Sturmian bounds for H₆⁵⁺ as a piece of the triangular lattice

Nuclei 1–6, each of charge 1, are fixed in the xy plane at (0,0), (1,1), (3,1), (5,1), (6,2) and (7,1), with x in units of 0.4 and y in units of 0.4√3. An electron in ℝ³, at distances r₁, …, r₆ from them, has H = −½Δ − 1/r₁ − … − 1/r₆ in atomic units. We enclose its ground energy E.

Bounds are rounded outwards (lower ones down, upper ones up), and the ratios Mv/v up for E's lower bound and down for its upper one. Gaps and percentages of −E come from the printed bounds.

The point group is Cs, and no two sites are equivalent. The table gives the distances Rᵢⱼ, the potential of the other charges Zⱼ, and ⟨H⟩ (rounded up) in each nucleus's own 1s orbital. Distances, overlaps and matrices are shown rounded, but used unrounded.
site | to 1 | to 2 | to 3 | to 4 | to 5 | to 6 | Σ Zⱼ/Rᵢⱼ | 1s energy
1 | 0 | 0.8 | 1.39 | 2.12 | 2.77 | 2.88 | 3.15 | −3.05
2 | 0.8 | 0 | 0.8 | 1.6 | 2.12 | 2.4 | 4.01 | −3.50
3 | 1.39 | 0.8 | 0 | 0.8 | 1.39 | 1.6 | 4.57 | −3.87
4 | 2.12 | 1.6 | 0.8 | 0 | 0.8 | 0.8 | 4.85 | −3.89
5 | 2.77 | 2.12 | 1.39 | 0.8 | 0 | 0.8 | 4.05 | −3.51
6 | 2.88 | 2.4 | 1.6 | 0.8 | 0.8 | 0 | 3.89 | −3.39
Site 4 gives E ≤ −3.89, and merging all 6 units of charge gives E ≥ −18.

In the inner product of −½Δ + k²/2, k/rᵢ = Σₙ Pᵢₙ/n, where Pᵢₙ projects on the n² Sturmians of shell n about site i (hydrogen orbitals, all with exponent k). So H ≥ −k²/2 exactly when K = Σ ZᵢPᵢₙ/n is at most k (Birman–Schwinger). Past shell N, replacing 1/n by 1/(N+1) raises K and gives a lower bound on E, while replacing it by 0 gives an upper bound. As Σₙ Pᵢₙ = 1, either leaves a finite matrix.

For N = 1, K ≤ 3 + ½Σ ZᵢPᵢ₁, and that sum's nonzero eigenvalues are those of Mᵢⱼ = S(Rᵢⱼ)Zⱼ, with the overlap S(R) = (1+kR)e^(−kR). For a positive v, the top one lies between the least and greatest (Mv)ᵢ/vᵢ (Collatz–Wielandt). At k = 3.8, S(0.8) = 0.193, S(1.39) = 0.032, S(1.6) = 0.016, S(2.12) = 0.0029, S(2.4) = 0.0011 and the rest are under 0.0005. Here are M and a v:
M | 1 | 2 | 3 | 4 | 5 | 6 | v | Mv/v
1 | 1 | 0.193 | 0.032 | 0.003 | <0.001 | <0.001 | 1 | 1.230
2 | 0.193 | 1 | 0.193 | 0.016 | 0.003 | 0.001 | 1 | 1.407
3 | 0.032 | 0.193 | 1 | 0.193 | 0.032 | 0.016 | 1 | 1.468
4 | 0.003 | 0.016 | 0.193 | 1 | 0.193 | 0.193 | 1 | 1.599
5 | <0.001 | 0.003 | 0.032 | 0.193 | 1 | 0.193 | 1 | 1.423
6 | <0.001 | 0.001 | 0.016 | 0.193 | 0.193 | 1 | 1 | 1.405
So K ≤ 3 + 1.599/2 ≤ 3.8, and E ≥ −7.22.
For the upper bound, K ≥ Σ ZᵢPᵢ₁. At k = 2.2, S(0.8) = 0.475, S(1.39) = 0.192, S(1.6) = 0.134, S(2.12) = 0.054, S(2.4) = 0.032, S(2.77) = 0.016 and S(2.88) = 0.013. Here are M and a v:
M | 1 | 2 | 3 | 4 | 5 | 6 | v | Mv/v
1 | 1 | 0.475 | 0.192 | 0.054 | 0.016 | 0.013 | 2 | 2.288
2 | 0.475 | 1 | 0.475 | 0.134 | 0.054 | 0.032 | 3 | 2.286
3 | 0.192 | 0.475 | 1 | 0.475 | 0.192 | 0.134 | 4 | 2.371
4 | 0.054 | 0.134 | 0.475 | 1 | 0.475 | 0.475 | 5 | 2.241
5 | 0.016 | 0.054 | 0.192 | 0.475 | 1 | 0.475 | 4 | 2.308
6 | 0.013 | 0.032 | 0.134 | 0.475 | 0.475 | 1 | 4 | 2.232
So K reaches 2.232 ≥ 2.2, and E ≤ −2.42.

More shells, with k tuned, give these bounds in interval arithmetic. Only functions invariant under Cs are needed, as the ground state is positive.
N | functions | tail 6/(N+1) | lower | upper | gap/(−E) | time
1 | 6 | 3 | −6.99 | −2.52 | 92% | 20 ms
2 | 24 | 2 | −5.37 | −3.63 | 36% | 20 ms
3 | 60 | 3/2 | −5.01 | −4.31 | 14% | 20 ms
4 | 120 | 6/5 | −4.90 | −4.62 | 5.8% | 40 ms
6 | 336 | 6/7 | −4.853 | −4.796 | 1.2% | 0.1 s
8 | 720 | 2/3 | −4.845 | −4.825 | 0.41% | 0.5 s
11 | 1716 | 1/2 | −4.8412 | −4.8346 | 0.14% | 4.1 s
From N = 6 to 11 the gap falls like N^−3.6. The upper bound passes site 4's −3.89 by N = 3. An uncertified Ritz calculation in 294 Gaussians gives −4.8388.

A cut only misprices the weight beyond it. Here, uncertified, are the N = 11 trial state's weights ⟨Pᵢₙ⟩ in percent, the Gaussians' ⟨1/rᵢ⟩ = −∂E/∂Zᵢ, and the same derivative of the N = 2 lower bound.
site | n=1 | 2 | 3 | 4 | 5 | 6 | n>6 | ⟨1/rᵢ⟩ | at N=2
1 | 2.6 | 9.8 | 20.9 | 25.8 | 20.1 | 10.0 | 10.8 | 0.572 | 0.870
2 | 11.7 | 22.3 | 27.7 | 21.2 | 9.4 | 3.4 | 4.3 | 0.828 | 0.994
3 | 39.4 | 33.8 | 20.1 | 3.8 | 1.7 | 0.5 | 0.7 | 1.32 | 1.35
4 | 53.9 | 32.7 | 9.8 | 2.0 | 0.8 | 0.3 | 0.5 | 1.53 | 1.83
5 | 24.5 | 38.4 | 23.4 | 8.2 | 2.9 | 1.1 | 1.5 | 1.12 | 1.51
6 | 19.2 | 35.2 | 26.6 | 10.7 | 4.4 | 1.7 | 2.2 | 1.03 | 1.44
So ⟨−½Δ⟩ ≈ −4.839 + 0.572 + 0.828 + 1.32 + 1.53 + 1.12 + 1.03 ≈ 1.6. Cutting only some sites from 8 shells to 2 drops the lower bound from −4.845 to −5.057 for {1} (4.4% of −E), −4.958 for {2} (2.3%), −4.902 for {6} (1.2%), −4.885 for {5} (0.83%), −4.865 for {3} (0.41%) and −4.856 for {4} (0.23%).

Taking one nucleus away, with the others fixed, releases its repulsion less the rise in E:
removed | N | new E | repulsion lost | net energy released
1 | 10 | [−4.3217, −4.3163] | [3.1516, 3.1517] | [2.626, 2.639]
2 | 10 | [−4.1484, −4.1397] | [4.0141, 4.0142] | [3.312, 3.328]
3 | 10 | [−3.749, −3.736] | [4.5683, 4.5684] | [3.463, 3.483]
4 | 10 | [−3.6226, −3.6146] | [4.8474, 4.8475] | [3.620, 3.636]
5 | 10 | [−3.9430, −3.9364] | [4.0549, 4.0550] | [3.150, 3.164]
6 | 12 | [−4.0194, −4.0157] | [3.8883, 3.8884] | [3.062, 3.074]
Losing nucleus 4 provably releases most among these.